Three different atoms in a one-dimensional trap

Atoms A, B and C of masses 1, 3 and 1 move on a continuous line, each in a harmonic trap with ħ = ω = 1. Pairs repel by gδ(x − x′), with g(AB) = 1, g(AC) = 1 and g(BC) = 10. E is the third level of even parity of the internal motion, without the centre of mass's ½.

Bounds are rounded outwards (lower ones down, upper ones up). Gaps come from the printed numbers.

In mass-scaled coordinates this is a plane oscillator, where a pair of reduced mass μ makes a δ line of strength γ = g√μ: 1√(3/4) = 0.86603 for AB, 1√(1/2) = 0.70711 for AC and 10√(3/4) = 8.6603 for BC. Each ordering fills a wedge of angle φ, with cos²φ = (3/4) × (1/2)/1² = 3/8 (52.24°) for BAC, cos²φ = (3/4) × (3/4)/3² = 1/16 (75.52°) for ABC and cos²φ = (1/2) × (3/4)/1² = 3/8 (52.24°) for ACB. Free levels are 1, 3, 3, 3, 5, 5, 5, 5, …, and hard cores on all three pairs give 1 + 180°/52.24° in ACB, so 3 ≤ E ≤ 4.446.

In the free states with (2, 0), (1, 1) and (0, 2) quanta along and across AB, √π V = 0.86603 × [[1, 0, 0], [0, 0, 0], [0, 0, 1/2]] + 0.70711 × [[43/128, 0.0428, 45/128], [0.0428, 45/64, 0.2995], [45/128, 0.2995, 59/128]] + 8.6603 × [[0.4434, 0.1391, 0.0879], [0.1391, 45/256, −0.3102], [0.0879, −0.3102, 0.8809]] ≈ [[4.944, 1.235, 1.010], [1.235, 2.020, −2.475], [1.010, −2.475, 8.388]], with eigenvalues 0.646, 5.394 and 9.312, so first order estimates 3 + 5.394/√π = 6.043, beyond even the hard-core value.

Weinstein weakens each line by letting it act on only n Hermite modes. With G their free resolvent, each negative eigenvalue of 1/γ + G(ε) is a level lifted above ε. Take ε = 3.24 and the mode exp(−x²/2), which leaves 2.74 for the motion across. On one line G = Γ(−1.12)/2Γ(−0.62) = −1.0706. Between lines √π G = Σⱼ C(2j, j) 4⁻ʲ cos²ʲφ/(2j + 1 − ε):
AB and AC: −1/2.24 − (3/16)/0.24 + (27/512)/1.76 + (135/8192)/3.76 + 0.00541/5.76 + …, so the whole series gives G = −0.6726
AB and BC: −1/2.24 − (1/32)/0.24 + (3/2048)/1.76 + 7.63×10⁻⁵/3.76 + 4.17×10⁻⁶/5.76 + …, so G = −0.3249
AC and BC: −1/2.24 − (3/16)/0.24 + (27/512)/1.76 + (135/8192)/3.76 + 0.00541/5.76 + …, so G = −0.6726.
On AB, AC and BC, 1/γ + G = [[1.1547 − 1.0706, −0.6726, −0.3249], [−0.6726, 1.4142 − 1.0706, −0.6726], [−0.3249, −0.6726, 0.1155 − 1.0706]], with eigenvalues −1.46, −0.026 and 0.960. Of four free levels under 3.24, two can stay, so E ≥ 3.24. At 3.29, [[0.297, −0.591, −0.307], [−0.591, 0.557, −0.591], [−0.307, −0.591, −0.742]] lifts one of four, too few.

Rayleigh–Ritz with polynomials in each wedge's polar coordinates gives upper bounds. Gaps are relative to the shift from 3, about 1.02.
n | trial functions | lower | upper | gap | time
1 | hard cores | 3.24 | 4.45 | 119% | 0.11 s
2 | 19 | 4.01 | 4.13 | 12% | 0.13 s
4 | 61 | 4.022535 | 4.022622 | 0.0085% | 0.15 s
8 | 127 | 4.0225885 | 4.0225910 | 0.00025% | 0.22 s
16 | 271 | 4.02259073 | 4.02259090 | 1.7×10⁻⁵% | 0.40 s
So 4.02259073 ≤ E ≤ 4.02259090. Eight modes give 3.871 without AB (whose trial ⟨V⟩ is 0.111), 4.005 without AC (whose trial ⟨V⟩ is 0.016) and 3.301 without BC (whose trial ⟨V⟩ is 0.126).

The same methods enclose the other low levels of this symmetry.
level | free | bounds (lower at n = 8) | all cores hard
lowest | 1 | [2.4497, 2.4510] | 1 + 180°/75.52° ≈ 3.383 in ABC
second | 3 | [3.262863, 3.262872] | 1 + 180°/52.24° ≈ 4.446 in BAC
fourth | 3 | [4.3454, 4.3488] | 3 + 180°/75.52° ≈ 5.383 in ABC
fifth | 5 | [5.196423, 5.196437] | 1 + 360°/75.52° ≈ 5.767 in ABC
sixth | 5 | [5.253623, 5.253630] | 3 + 180°/52.24° ≈ 6.446 in BAC

Scaling all couplings:
g(AB), g(AC), g(BC) | lower at n = 16 | upper
0.1, 0.1, 1 | 3.280680 | 3.280691
0.5, 0.5, 5 | 3.826711 | 3.826726
2, 2, 20 | 4.1814957 | 4.1814974
10, 10, 100 | 4.3841148 | 4.3841155